Replacing the long-range repulsion in benzocyclooctatetraene by a short-range lower bound

The molecule is C₁₂H₁₀, with the SMILES C1=CC=Cc2ccccc2C=C1. Its 12 carbons, numbered in that order, have one π orbital each, and the 13 bonds are 1–2–…–12, 1–12 and 5–10. The Hamiltonian is H = −t Σ hᵢⱼ + U Σ nᵢ↑nᵢ↓ + Σ Vᵢⱼ(nᵢ − 1)(nⱼ − 1), where hᵢⱼ = Σσ (c†ᵢσ cⱼσ + h.c.) hops along a bond. Here t = 2.4 eV and U = 8 eV. The geometry is idealized as flat, with bonds of 1.4 Å and regular rings. The last sum has each pair of atoms once. At r Å apart, Vᵢⱼ is the screened form U/(2√(1 + 0.6117r²)) rounded to 0.01 eV, which at the shortest distances gives 2.70 eV at 1.40 Å, 2.00 eV at 2.22 Å and 1.87 eV at 2.42 Å.

E₀ is the lowest energy of this finite Pariser–Parr–Pople model with 12 π electrons. How much of the repulsion can a short-range model keep, while staying below it as an operator?

Bounds are rounded outwards (lower ones down, upper ones up), and the uniform repulsion W is rounded down. Errors come from the printed numbers.

Up to one-body terms the repulsion is ½Σᵢⱼ Vᵢⱼnᵢnⱼ, with Vᵢᵢ = U. Its rows for inequivalent atoms are:
atom 1: 8.00, 2.70, 1.77, 1.42, 1.32, 0.98, 0.84, 0.86, 1.06, 1.42, 1.77, 2.70
atom 3: 1.77, 2.70, 8.00, 2.70, 1.77, 1.33, 1.01, 0.93, 1.04, 1.42, 1.32, 1.42
atom 4: 1.42, 1.77, 2.70, 8.00, 2.70, 2.00, 1.35, 1.17, 1.28, 1.77, 1.42, 1.32
atom 5: 1.32, 1.42, 1.77, 2.70, 8.00, 2.70, 1.87, 1.66, 1.87, 2.70, 1.77, 1.42
atom 6: 0.98, 1.06, 1.33, 2.00, 2.70, 8.00, 2.70, 1.87, 1.66, 1.87, 1.28, 1.04
atom 7: 0.84, 0.86, 1.01, 1.35, 1.87, 2.70, 8.00, 2.70, 1.87, 1.66, 1.17, 0.93

Put xᵢ = nᵢ − 1, so that Σxᵢ = 0; all eigenvalues below are on such neutral vectors. If V − W is positive semidefinite on them, dropping ½x·(V − W)x can only lower the energy. This is Onsager's argument, and it leaves the repulsion W and a one-body potential. The simpler model's ground state, tried in the full H, also gives an upper bound. A uniform on-site W can be as large as V's least eigenvalue, 4.576 eV, whose charge pattern is (0.22, −0.22, 0.24, −0.29, 0.49, −0.21, 0.15, −0.15, 0.21, −0.49, 0.29, −0.24). With W = 4.57 eV, the dropped term's mean in H's numerical ground state is spread over V's eigenvectors as follows.

eigenvalue v | ⟨x²⟩ along it | ½(v − 4.57)⟨x²⟩
4.576 | 0.5928 | 0.002
4.714 | 0.5665 | 0.041
4.864 | 0.4901 | 0.072
4.910 | 0.4773 | 0.081
5.086 | 0.4695 | 0.121
5.530 | 0.4000 | 0.192
5.796 | 0.2426 | 0.149
6.750 | 0.2311 | 0.252
7.500 | 0.2072 | 0.304
8.920 | 0.1195 | 0.260
11.055 | 0.0647 | 0.210

A small semidefinite program then chooses, for each of three ranges, a W that is positive semidefinite on neutral vectors and makes that mean nearly least, and V − W ⪰ 0 is checked exactly after rounding. The table has one entry of each symmetry class where some W isn't 0.

atom or pair | V | W on-site | W up to one bond | W up to two bonds
1 | 8.00 | 4.64 | 5.65 | 6.46
3 | 8.00 | 4.51 | 5.80 | 6.22
4 | 8.00 | 4.94 | 5.45 | 6.09
5 | 8.00 | 4.21 | 5.51 | 5.74
6 | 8.00 | 5.02 | 5.43 | 6.05
7 | 8.00 | 4.59 | 5.90 | 6.70
1–2 | 2.70 | 0 | 0.54 | 1.26
1–12 | 2.70 | 0 | 0.67 | 1.15
3–4 | 2.70 | 0 | 0.61 | 1.02
4–5 | 2.70 | 0 | 0.41 | 0.85
5–6 | 2.70 | 0 | 0.44 | 0.65
5–10 | 2.70 | 0 | 0.61 | 0.60
6–7 | 2.70 | 0 | 0.67 | 1.14
7–8 | 2.70 | 0 | 0.76 | 1.54
1–3 | 1.77 | 0 | 0 | 0.33
1–11 | 1.77 | 0 | 0 | 0.24
3–5 | 1.77 | 0 | 0 | 0.16
4–6 | 2.00 | 0 | 0 | 0.37
4–10 | 1.77 | 0 | 0 | 0.13
5–7 | 1.87 | 0 | 0 | 0.15
5–9 | 1.87 | 0 | 0 | −0.02
6–8 | 1.87 | 0 | 0 | 0.43

Each interacting model's energy is certified by Barta's inequality in Lieb's cone of spin-reflection-positive states, in about 5.6 s. The best determinant found, which breaks spin symmetry with |n↑ − n↓| up to 0.55, gives −22.140 eV, which is 2.098 eV above the last row's upper bound. Errors are measured from that bound, as shares of this correlation energy.

W | largest eigenvalue of V − W | dropped term's mean in H's state | Σ⟨nᵢ↑nᵢ↓⟩ in the simpler model | E₀ ≥ | E₀ ≤ | lower bound's error
none (Hartree) | 11.06 | 10.506 | 3.00 | −37.732 | −21.219 | 643%
uniform on-site | 6.49 | 1.684 | 2.11 | −26.059 | −24.081 | 87%
on-site | 6.41 | 1.544 | 2.09 | −25.908 | −24.096 | 80%
up to one bond | 4.23 | 0.641 | 2.00 | −24.907 | −24.209 | 32%
up to two bonds | 2.37 | 0.280 | 1.96 | −24.525 | −24.232 | 14%
all of V | 0.00 | 0.000 | 1.93 | −24.239 | −24.238 | –

Cutting V off in the fluctuations x, while keeping the one-body potential, isn't safe. Taking U alone or U and the bonds' Vᵢⱼ as W leaves least eigenvalues of −3.42 and −4.16 eV in V − W, and gives energies of about −19.887 and −24.069 eV, both above E₀.